Dicke model of 5 qubits with a direct dipole coupling

N = 5 qubits with Pauli matrices X, Y, Z couple to an untruncated mode through q = a + a† and y = ΣXᵢ/√N. In units of a's quantum,
H = a†a + 0.5ΣZᵢ + 0.4qy + 0.25y².
Enclose the ground energy E over all spin sectors, and ⟨q²⟩.

Bounds and percentage ranges are rounded outwards (lower ends down, upper ends up), and product states' energies are rounded up. Gaps and percentage errors come from the printed numbers.

With |A|² = A†A, a†a = |a − a†|²/4 + q²/4 − 1/2, so the commuting coordinates x = (q, y) have the potential xᵀKx/4, with K = [1, 0.8; 0.8, 1]. The qubits' splitting is Δ = 1. If their total spin were an oscillator (Holstein–Primakoff), the squared frequencies would be the eigenvalues of diag(1, 1)(K + diag(0, 1)), so z² − 3z + 1.36 = 0 and z ≈ 0.557, 2.44. The unrounded roots estimate E as (Σ√z − 2)/2 − 2.5 ≈ −2.34540. A product state with ⟨X⟩ = 0, and each mode in its best Gaussian state, gives E ≤ −2.25000. Ritz's method on 486 permutation-symmetric states about it gives E ≤ −2.34378, a gain of C ≈ 0.0938.

From below, subtract |A|²/4 for one operator A on each mode and each qubit, as if the ground state were a Gaussian in x.
For a: A = (a − a†) + 0.93q + 0.36y. Its commutator leaves (0.93 − 1)/2 = −0.035.
For a qubit: A = −icY + 0.94(X − y/√5) + (0.35q + 1.32y)/√5. Its own X has the weight 0.94 + (1.32 − 0.94)/5 = 1.016, so c = 1/1.016 ≈ 0.98425 makes the commutator supply 0.5Z. In the sum over the group, Σ(X − y/√N)² = N − y² and its cross terms cancel, so the group costs 5(c² + 0.94²)/4 ≤ 2.31544.
Let W's rows be the linear forms in x that end each A. What is left of K is
K + diag(0, 0.94²) − WᵀW = [0.0126, 0.0032; 0.0032, 0.0116].
That is positive semidefinite, with the nonzero pivots 0.013, 0.011, so E ≥ −0.035 − 2.31544 = −2.35044.

With more digits, and with parts of W left out:
restriction | lower bound | gap/C | time
no x in the mode's A (adiabatic) | −2.789 | 4.7 | 10 ms
W diagonal | −2.700 | 3.8 | 10 ms
no q in the qubits' A | −2.416 | 0.77 | 10 ms
no y in the mode's A | −2.385 | 0.44 | 10 ms
no restriction | −2.34457 | 0.0084 | 10 ms
The oscillator estimate is too low by 0.88% to 1.8% of C.

Re-optimized squares give H + 0.05q² ≥ −2.28892 and H − 0.01q² ≥ −2.35664. Subtracting E ≤ −2.34378 and dividing shows 1.0972 ≤ ⟨q²⟩ ≤ 1.286 in the ground state, where a's vacuum has 1.

With one thing changed, and C taken afresh in each row:
change | product state's ⟨X⟩ | its energy | oscillator estimate | E | gap/C
mode–qubit couplings × 0.25 | 0 | −2.25000 | −2.29584 | [−2.29192, −2.29159] | 0.0079
× 0.5 | 0 | −2.25000 | −2.30491 | [−2.30154, −2.30114] | 0.0078
× 0.75 | 0 | −2.25000 | −2.32088 | [−2.31848, −2.31796] | 0.0077
× 1.5 | 0 | −2.2500 | −2.4397 | [−2.4453, −2.4412] | 0.021
× 2 | 0.823 | −2.660 | unstable | [−2.914, −2.798] | 0.84
each N × 4 | 0 | −9.75000 | −9.84540 | [−9.84521, −9.84501] | 0.0021
each N × 20 | 0 | −49.750000 | −49.845403 | [−49.845366, −49.845325] | 4.3e-4